An image state outside a metal in a pressing field

The image charge is 1, and its plane lies β = 1 behind the wall, so v = 0.25/(z + 1). In atomic units H = −½ d²/dz² + V on the continuum z > 0, with a hard wall at 0 and V = −v + 0.002z. Enclose E, the second level.

Bounds are rounded outwards (lower ones down, upper ones up), and coefficients so as to lower each tangent and raise the parabola. Gaps and percentages come from the printed numbers.

Near 0, v ≈ 0.25 − 0.25z, and far out v ≈ 0.25/z − 0.25/z². Since V ≥ −0.25/z, the Coulomb level with one node, n = 2, gives E ≥ −0.25²/(2·2²) = −1/128. V is convex in 1/z, so it lies above its tangent at z = 10, 0.03793 − 0.4067/z. Hence E ≥ 0.03793 − 0.4067²/(2·2²) ≥ 0.01725. V is concave in z², so it lies below the parabola −0.00562 + 0.00008954z² that touches at z = 16. Its frequency is ω = √0.00017908, so E ≤ −0.00562 + 3.5ω ≤ 0.04122.

Some values, each from the unrounded v:
z | z·v | V | tangent | parabola
0.4 | 0.0714 | −0.178 | −0.979 | −0.00561
1 | 0.125 | −0.123 | −0.369 | −0.00553
4 | 0.200 | −0.0420 | −0.0637 | −0.00419
7 | 0.219 | −0.0173 | −0.0202 | −0.00123
10 | 0.227 | −0.00273 | −0.00274 | 0.00333
20 | 0.238 | 0.0281 | 0.0176 | 0.0302
40 | 0.244 | 0.0739 | 0.0278 | 0.138
70 | 0.246 | 0.136 | 0.0321 | 0.433

Temple's E ≥ ⟨H⟩ − variance/(ρ − ⟨H⟩) needs a floor ρ under all but two levels. The tangent at z = 14, with n = 3, gives 0.05488 − 0.6098²/(2·3²) ≥ 0.03422. Counting nodes in a staircase below V gives ρ = 0.0523.

Lehmann's and Ritz's bounds from z (1 + αz)exp(−αz), with a geometric sequence of α chosen afresh in each row. The moments (uncertified) are Ritz's, and the variance is that of the mixture with the highest Temple bound. Gaps are relative to the last ⟨v⟩.
functions | first α | ratio | ⟨z⟩ | ⟨v⟩ | variance | lower | upper | gap/⟨v⟩ | seconds, given the α
2 | 0.2 | 1.5 | 15.7 | 0.0219 | 4.5e-5 | 0.0293 | 0.0315 | 0.098 | 0.01
3 | 0.17 | 1.2 | 14.7 | 0.0228 | 2.2e-5 | 0.03012 | 0.03073 | 0.027 | 0.02
4 | 0.3 | 1.2 | 14.4 | 0.0226 | 5.4e-6 | 0.03035 | 0.03053 | 0.0080 | 0.02
6 | 0.3 | 1.2 | 14.5 | 0.0224 | 1.8e-6 | 0.030471 | 0.030501 | 0.0013 | 0.02
9 | 0.2 | 1.2 | 14.5 | 0.0224 | 1.5e-8 | 0.03047994 | 0.03048058 | 2.9e-5 | 0.03
13 | 0.2 | 1.2 | 14.5 | 0.0224 | 3.7e-9 | 0.03048044 | 0.03048056 | 5.4e-6 | 0.05
18 | 0.08 | 1.2 | 14.5 | 0.0224 | 3.1e-11 | 0.0304805308 | 0.0304805323 | 6.7e-8 | 0.2

So 0.0304805308 ≤ E ≤ 0.0304805323. Half of the variance comes from z < 15 with two functions, and from z < 15 with 18. Relative to ⟨v⟩, the earlier lower bounds fall short of the best upper one by 171% (Coulomb) and 59% (tangent).

Some low levels:
level | tangent | parabola | lower | upper
1 | −0.01185 | 0.00559 | −0.004668 | −0.004667
2 | 0.01725 | 0.04122 | 0.030480 | 0.030481
3 | 0.03422 | 0.06419 | 0.053101 | 0.053103
4 | 0.04751 | 0.08312 | 0.071551 | 0.071565